Bose–Hubbard model on the body-centred tetragonal lattice at fixed chemical potential: moment bootstrap

Each site of the infinite body-centred tetragonal lattice (square layers, each site above the centre of a square) holds any number of bosons, n = b†b. A site has 4 in-plane bonds and 8 interlayer bonds.
H = −Σ_in-plane (b_i†b_j + h.c.) − 2 Σ_interlayer (b_i†b_j + h.c.) + 15 Σ n_i(n_i − 1) − 13 Σ n_i.
Bound e, the lowest energy per site over all particle numbers.

Bounds and proved ranges are rounded outwards (lower ends down, upper ends up). Gaps come from the rounded bounds.

For a first lower bound, dropping (b_i − b_j)†(b_i − b_j) ≥ 0 from every bond leaves 15n(n − 1) − 33n on each site. For n = 0, 1, 2, … this convex function starts 0, −33, −36, −9, 48, so e ≥ −36.

Trial states give the upper bounds −24.96 from a mean-field product with ⟨n⟩ = 1.39 and |⟨b⟩| = 1.09; −25.00 from a product of clusters of 4 sites.

The bootstrap works with the moments of a large periodic lattice's ground state, which stays a ground state when averaged over the space group, complex conjugation and the global phase. Let 1 be a neighbour of site 0 across an in-plane bond and 2 be a neighbour across an interlayer bond, and average over the choices. Then
e = −13⟨n⟩ + 15⟨b†²b²⟩ − 4⟨b₀†b₁⟩ − 16⟨b₀†b₂⟩.
Minimizing this under constraints that the ground state obeys gives a lower bound. For any operators O, the matrix ⟨O†O′⟩ is positive (positivity), and ⟨[H, O]⟩ = 0 (stationarity). As no O can lower the energy, the matrix G(O, O′) = ½⟨O†[H, O′] + O′†[H, O]⟩ is positive too (stability). For example,
G(b, b) = 13⟨n⟩ − 30⟨b†²b²⟩ + 4⟨b₀†b₁⟩ + 16⟨b₀†b₂⟩
G(b†, b†) = −13 + 47⟨n⟩ + 30⟨b†²b²⟩ − 4⟨b₀†b₁⟩ − 16⟨b₀†b₂⟩
G(n, n) = 4⟨b₀†b₁⟩ + 16⟨b₀†b₂⟩
G(b², b²) = −4⟨b†²b²⟩ − 60⟨b†³b³⟩ + 8⟨b₀†²b₀b₁⟩ + 32⟨b₀†²b₀b₂⟩
G(b†b², b†b²) = −17⟨b†²b²⟩ − 77⟨b†³b³⟩ − 30⟨b†⁴b⁴⟩ + 8⟨b₀†²b₀b₁⟩ + 32⟨b₀†²b₀b₂⟩ + 4⟨b₀†³b₀²b₁⟩ + 16⟨b₀†³b₀²b₂⟩
G(b†², b†²) = 8 + 376⟨n⟩ + 364⟨b†²b²⟩ + 60⟨b†³b³⟩ − 16⟨b₀†b₁⟩ − 64⟨b₀†b₂⟩ − 8⟨b₀†²b₀b₁⟩ − 32⟨b₀†²b₀b₂⟩
G(b, b†b²) = −17⟨b†²b²⟩ − 30⟨b†³b³⟩ + 4⟨b₀†²b₀b₁⟩ + 16⟨b₀†²b₀b₂⟩

The first rung is positivity for the operators 1, b₀², b₀³, and b, b† and n on site 0 and its 12 neighbours. Later rungs add stationarity and stability, which grow with the moments in use, and these groups of operators with their adjoints (not counting any that the first rung has):
hops (24 operators): b_i†b_j, n_j on bonds at site 0
cubics (122 operators): b_i, n_i b_i, n_i b_j, b_i†b_j² on the hops' bonds
pairs (49 operators): b_i², b_i b_j there
quartics (73 operators): b_i†²b_i², b_i†²b_i b_j, n_i n_j there
integers: ⟨O†(n₀ − m)(n₀ − m − 1)O′⟩ is positive, for m = 0…3 and O of degree 2 or less
Each dual certificate is checked in interval arithmetic. Its residual is controlled by a priori bounds ⟨b†ᵏbᵏ⟩ ≤ 2.1, 2.4, 2.2, 2.6, … for k = 1, 2, …, which follow from G(bᵏ, bᵏ) ≥ 0.

Each row keeps the earlier constraints. Where there was a choice, the first column shows the gap that each candidate would leave, and the best was taken. Gaps to −25.00 are relative to the size of the best trial state's hopping energy, which is 23.8.
gap if added | added | moments | largest matrix | e ≥ | gap | seconds (other candidates excluded)
– | first rung | 19 | 14 | −38.41 | 56% | 0.03
– | stationarity and stability | 36 | 14 | −38.41 | 56% | 0.04
hops 9.0%, cubics 11%, pairs 56%, quartics 35%, integers 54%* | hops | 313 | 38 | −27.14 | 9.0% | 0.5
cubics 5.1%, pairs 5.8%, quartics 3.7%, integers 9.0% | quartics | 842 | 111 | −25.89 | 3.7% | 2
cubics 3.1%, pairs 3.7%, integers 3.6% | cubics | 2486 | 111 | −25.74 | 3.1% | 60
pairs 3.1%, integers 3.1% | integers | 2486 | 111 | −25.74 | 3.1% | 49
– | pairs | 2486 | 111 | −25.73 | 3.1% | 60
The last rung has 110 stationarity equations. Its gap is 6.1% without stability, 5.1%* without quartics, 4.5% without hops, 3.5% without cubics and still 3.1% without any one of integers, stationarity or pairs. An asterisk means that the solver stalled short of the optimum, and the entry is the best that was certified with those constraints or some of them.

Some optimal moments of the first and last rungs follow. They are uncertified, and quantities at an optimum use their unrounded values. Extremizing a moment on the last rung, with the energy held below the best trial state's, proves a range for it. A dash marks a first-rung moment that isn't in e, or a range that wasn't calculated.
moment | first rung | last rung | proved range
⟨n⟩ | 1.60 | 1.40 | 1.30 to 1.47
⟨b†²b²⟩ | 0.96 | 1.12 | 0.90 to 1.25
⟨b₀†b₁⟩ | 1.60 | 1.21 | 1.04 to 1.27
⟨b₀†b₂⟩ | 1.600 | 1.216 | –
⟨n₀n₁⟩ | – | 1.926 | –
⟨b†³b³⟩ | – | 0.450 | –
At the last optimum, G(b, b†b²)² ≤ G(b, b) G(b†b², b†b²) reads 6.24² ≤ 8.96 × 9.41. The density is strictly between 1 and 2, which excludes a Mott insulator of integer filling. In all, −25.73 ≤ e ≤ −25.00. Fitted to the last rung's moments, the operator A ≈ b₀ + 0.7n₀b₀ − 0.044 Σ_in-plane b_j − 0.18 Σ_interlayer b_j + 0.012n₀ Σ_in-plane b_j + 0.017n₀ Σ_interlayer b_j + 0.013 Σ_in-plane n_j b_j − 0.051 Σ_interlayer n_j b_j has ⟨A†A⟩ = 0.00022 before rounding, against 1.4 for its first term alone, so its square is a nearly tight constraint.

With stationarity, stability, hops, quartics and cubics added, at other chemical potentials:
coefficient of Σ n | e ≥ | trial state's e | ⟨n⟩
2 | −8.73 | −8.18 | 0.74 to 0.94
−11/2 | −16.23 | −15.57 | 1.02 to 1.21
−41/2 | −37.24 | −36.41 | 1.56 to 1.74
−28 | −50.69 | −49.80 | 1.82 to 2.00